A lower bound from overlapping impurity models for the indenyl anion in the Hubbard model

The neutral parent is C₉H₇, with the SMILES [CH]1C=Cc2ccccc21. Its nine carbons, numbered in that order, have one π orbital each, and the 10 bonds are 1–2–…–9, 1–9 and 4–9. The Hamiltonian is H = −t Σ hᵢⱼ + U Σ nᵢ↑nᵢ↓, where hᵢⱼ = Σσ (c†ᵢσ cⱼσ + h.c.) hops along a bond. Here t = 1 and U = 2, so energies are in units of t.

We bound E₀, the lowest energy of this finite lattice model with 10 π electrons, by writing H as small impurity models plus free electrons.

Bounds are rounded outwards (lower ones down, upper ones up). Gaps and their percentages come from the printed numbers.

The Hückel levels are −2.323, −1.545, −1.194, −0.729, −0.295, 0.902, 1.295, 1.695 and 2.194, so 10 free electrons close a shell below a gap of 1.197. The best determinant found gives −6.592 and a Lanczos vector of spin 0 over 15,876 determinants gives E₀ ≤ −7.134. The difference, 0.542, serves as the correlation energy.

Let P be the spin-summed density matrix of free electrons at a temperature τ. For τ = 0.5, the best of seven tried for single atoms, the chemical potential is 0.30 and the occupations, each rounded from its full value, are 1.99, 1.95, 1.90, 1.77, 1.53, 0.46, 0.24, 0.11 and 0.04. In P, atom i is tied to just one other orbital, its bath fᵢ ∝ Σ Pᵢⱼcⱼ over j ≠ i. Since 2n↑n↓ = (n − 1)² + (n − 1), we take from H, for each atom, the two-orbital piece (nᵢ − 1)² − vΣσ(c†ᵢσfᵢσ + h.c.) + a(nᵢ − 1) + b(Σσ f†ᵢσfᵢσ − 1), with fᵢ normalized. What remains has no interaction, and the lowest energies of all the parts add up to a lower bound, although the fᵢ overlap. A piece's lowest energy is taken over all electron numbers. Below, fᵢ is row i of 100P, rounded and without its smallest entries, for the first of the equivalent atoms; v, a and b are tuned; and the slack is the piece's mean in the symmetry-averaged trial state less its bound.

atoms | fᵢ ∝ | v | a | b | energy ≥ | slack
1, 3 | 57c₂ + 51c₉ − 13c₃ − 12c₄ − 7c₇ + 5c₆ − 4c₈ − 3c₅ | 0.58 | −0.58 | −0.14 | −0.7968 | 0.049
2 | 57c₁ + 57c₃ − 11c₄ − 11c₉ − 7c₅ − 7c₈ + 4c₆ + 4c₇ | 0.49 | −0.67 | −0.32 | −0.6214 | 0.047
4, 9 | 51c₃ + 50c₅ + 46c₉ − 14c₇ − 12c₁ − 11c₂ − 4c₆ | 0.65 | −0.46 | −0.18 | −0.9062 | 0.052
5, 8 | 57c₆ + 50c₄ − 16c₈ − 7c₂ − 5c₇ − 4c₃ − 3c₁ | 0.49 | −0.65 | −0.36 | −0.6147 | 0.061
6, 7 | 57c₅ + 56c₇ − 14c₉ − 7c₃ + 5c₁ − 5c₈ + 4c₂ − 4c₄ | 0.52 | −0.61 | −0.39 | −0.6623 | 0.044

The 9 pieces add up to at least −6.5814. H's one-body matrix less theirs has eigenvalues e = −0.284, 0.503, 0.737, 0.921, 0.923, 0.926, 0.927, 1.260 and 1.817, and the remainder is Σ e(n − 1) over those orbitals, plus (U/2)(10 − 9) = 1. With 10 electrons Σ e(n − 1) is at least −2.131, so E₀ ≥ 1 − 2.131 − 6.5814 = −7.7124. The 9 pieces' slacks add up to 0.459, which is 79% of the 0.5784 between this and the upper bound. The pieces take so much hopping that the gap at the Fermi level shrinks from 1.197 to almost nothing in the remainder.

With P unrounded, τ sets how far the baths reach. A piece can also be a bond with its baths (orthogonalized to it and each other), any one-body terms and tuned shares of U. Each bound is found and verified in about 0.1 s for atoms and 0.6 s for bonds, and gaps are shares of the correlation energy.

τ | neighbours' share of Σ Pᵢⱼ², i ≠ j | E₀ ≥ from 9 atoms | gap | E₀ ≥ from 10 bonds | gap
0.1 | 85% | −7.772 | 118% | −7.389 | 47%
0.2 | 87% | −7.745 | 113% | −7.372 | 44%
0.3 | 90% | −7.714 | 107% | −7.353 | 40%
0.5 | 94% | −7.710 | 106% | −7.339 | 38%
0.7 | 97% | −7.752 | 114% | −7.346 | 39%
1 | 99% | −7.831 | 129% | −7.372 | 44%
2 | 99.8% | −7.948 | 150% | −7.433 | 55%

At τ = 0.5, the 13 connected triples with their baths (up to six orbitals, 26 s) give E₀ ≥ −7.197, a gap of 12%. Without baths, the bounds and gaps are −10.171 (560%) for atoms, −9.244 (389%) for bonds, −8.083 (175%) for triples and −7.583 (83%) for connected sets of four. At best, −7.197 ≤ E₀ ≤ −7.134. At other U, the best of those temperatures give:

U | best determinant | E₀ ≤ | τ | E₀ ≥ from atoms | gap | τ | E₀ ≥ from bonds | gap
0.5 | −10.7751 | −10.8094 | 0.1 | −10.8542 | 131% | 0.1 | −10.8257 | 48%
1 | −9.380 | −9.516 | 0.2 | −9.690 | 128% | 0.2 | −9.580 | 47%
4 | −1.607 | −3.116 | 1 | −4.397 | 85% | 1 | −3.615 | 33%
8 | 4.482 | 2.904 | 2 | 0.778 | 135% | 1 | 1.940 | 61%